Bounds on the charge gap of acenaphthylene in the Hubbard model

The molecule is C₁₂H₈, with the SMILES C1=Cc2cccc3cccc1c23. Its 12 carbons, numbered in that order, have one π orbital each, and the 14 bonds are 1–2–…–12, 1–11, 3–12 and 7–12. The Hamiltonian is H = −t Σ hᵢⱼ + U Σ nᵢ↑nᵢ↓, where hᵢⱼ = Σσ (c†ᵢσ cⱼσ + h.c.) hops along a bond. Here t = 1 and U = 2, so energies are in units of t.

E(N) is the lowest energy of this finite lattice model with N π electrons and any spin. We bound Δ = E(13) + E(11) − 2E(12), the model's ionization energy less its electron affinity.

Bounds are rounded outwards (lower ones down, upper ones up). Differences and percentages come from the printed numbers.

The Hückel levels are −2.4708, −1.6878, −1.6825, −1, −0.8308, −0.6375, 0.2846, 1, 1.3097, 1.4318, 1.9190 and 2.3643, so 12 free electrons close a shell below a gap of 0.9221. Atom by atom, the frontier orbitals are (0.51, 0.51, −0.19, −0.21, 0.05, 0.24, 0.10, 0.24, 0.05, −0.21, −0.19, −0.42) at −0.6375 and (0.32, −0.32, −0.23, 0.39, 0.12, −0.42, 0, 0.42, −0.12, −0.39, 0.23, 0) at 0.2846.

energy | N = 11 | N = 12 | N = 13 | second difference
free electrons | −15.9813 | −16.6188 | −16.3342 | 0.9221
least interaction energy | 0 | 0 | 2 | 2
best determinant found (upper bounds) | −11.031 | −10.601 | −9.385 | 0.786
Lanczos vector (upper bounds) | −11.715 | −11.379 | −10.059 | 0.984

The Lanczos vectors have spins 1/2, 0 and 1/2. To prove Δ > 0, lower bounds on E(11) and E(13) must add up to more than 2×(−11.379) = −22.758. For each N we minimize ⟨H⟩ over moments for which ⟨A†B⟩ is a positive semidefinite matrix and ⟨A†(Σnᵢ − N)⟩ = 0, averaging over the symmetry (1↔2, 3↔11, 4↔10, 5↔9, 6↔8), and verify the dual solution in interval arithmetic. For N = 11 and 13 every multiplet has a member with total Sᶻ = ½, so that is fixed too. Rung 0 draws A and B from 1, cᵢσ, nᵢ, nᵢ↑nᵢ↓, cᵢ↑cᵢ↓ and the spins Sᵢ, and each later rung adds a family, all together with adjoints, spin-rotated images and i ↔ j.

rung | added | most moments | seconds | E(11) ≥ | E(12) ≥ | E(13) ≥ | Δ ≥ | Δ ≤
0 | – | 474 | 1.4 | −15.982 | −16.553 | −14.335 | −7.559 | 11.332
1 | nᵢ↓cᵢ↑ on the 12 atoms | 680 | 1.9 | −12.442 | −11.926 | −10.595 | −0.279 | 2.078
2 | Sᶻᵢcⱼ↑ + S⁻ᵢcⱼ↓ on the 14 bonds | 1627 | 11 | −12.070 | −11.629 | −10.315 | 0.373 | 1.484
3 | nᵢcⱼ↑ on the 14 bonds | 3151 | 61 | −12.038 | −11.617 | −10.280 | 0.440 | 1.460
4 | c†ᵢσ cⱼσ′ and cᵢσ cⱼσ′ on the 14 bonds | 4446 | 142 | −12.030 | −11.604 | −10.275 | 0.453 | 1.434

Rung 2 is the first to prove Δ > 0. By the last, 12 electrons are favoured over both 11 and 13 for every chemical potential between −11.379 + 12.030 = 0.651 and −10.275 + 11.379 = 1.104. The last brackets on the three energies are 0.315, 0.225 and 0.216 wide, which makes that on Δ 0.981 wide, or 100% of the trial states' |Δ|.

Rung 2 gives these bounds when it is told less about the sector.

rung 2 with | E(11) ≥ | E(12) ≥ | E(13) ≥ | Δ ≥ | Δ ≤
no condition on Sᶻ | −12.113 | −11.629 | −10.378 | 0.267 | 1.484
only ⟨Σnᵢ⟩ = N | −12.113 | −11.629 | −10.378 | 0.267 | 1.484

These are some of the last rung's uncertified moments, with the symmetry-averaged trial states' in brackets.

moment | N = 11 | N = 12 | N = 13
⟨n₁⟩ | 0.880 (0.825) | 1.032 (1.038) | 1.133 (1.150)
⟨n₃⟩ | 0.942 (0.964) | 1.015 (1.016) | 1.104 (1.114)
⟨n₄⟩ | 0.899 (0.903) | 0.965 (0.957) | 1.064 (1.058)
⟨n₅⟩ | 0.943 (0.964) | 0.994 (0.994) | 1.052 (1.043)
⟨n₆⟩ | 0.901 (0.906) | 0.974 (0.971) | 1.079 (1.076)
⟨n₇⟩ | 0.941 (0.964) | 0.991 (0.993) | 1.042 (1.025)
⟨n₁₂⟩ | 0.930 (0.914) | 1.049 (1.056) | 1.095 (1.093)
Σ⟨nᵢ↑nᵢ↓⟩ | 1.543 (1.773) | 2.043 (2.218) | 2.607 (2.780)

For other values of U rung 2 gives:

U | E(11) | E(12) | E(13) | Δ ≥ | trial Δ | Δ ≤
1 | [−13.792, −13.668] | [−13.880, −13.800] | [−13.100, −13.017] | 0.708 | 0.915 | 1.075
4 | [−9.695, −8.856] | [−8.391, −7.776] | [−5.835, −5.176] | 0.022 | 1.520 | 2.750
8 | [−7.294, −6.080] | [−5.063, −4.358] | [0.658, 1.692] | 2.080 | 4.328 | 5.738
16 | [−5.499, −4.310] | [−2.691, −2.258] | [10.495, 11.560] | 9.512 | 11.766 | 12.632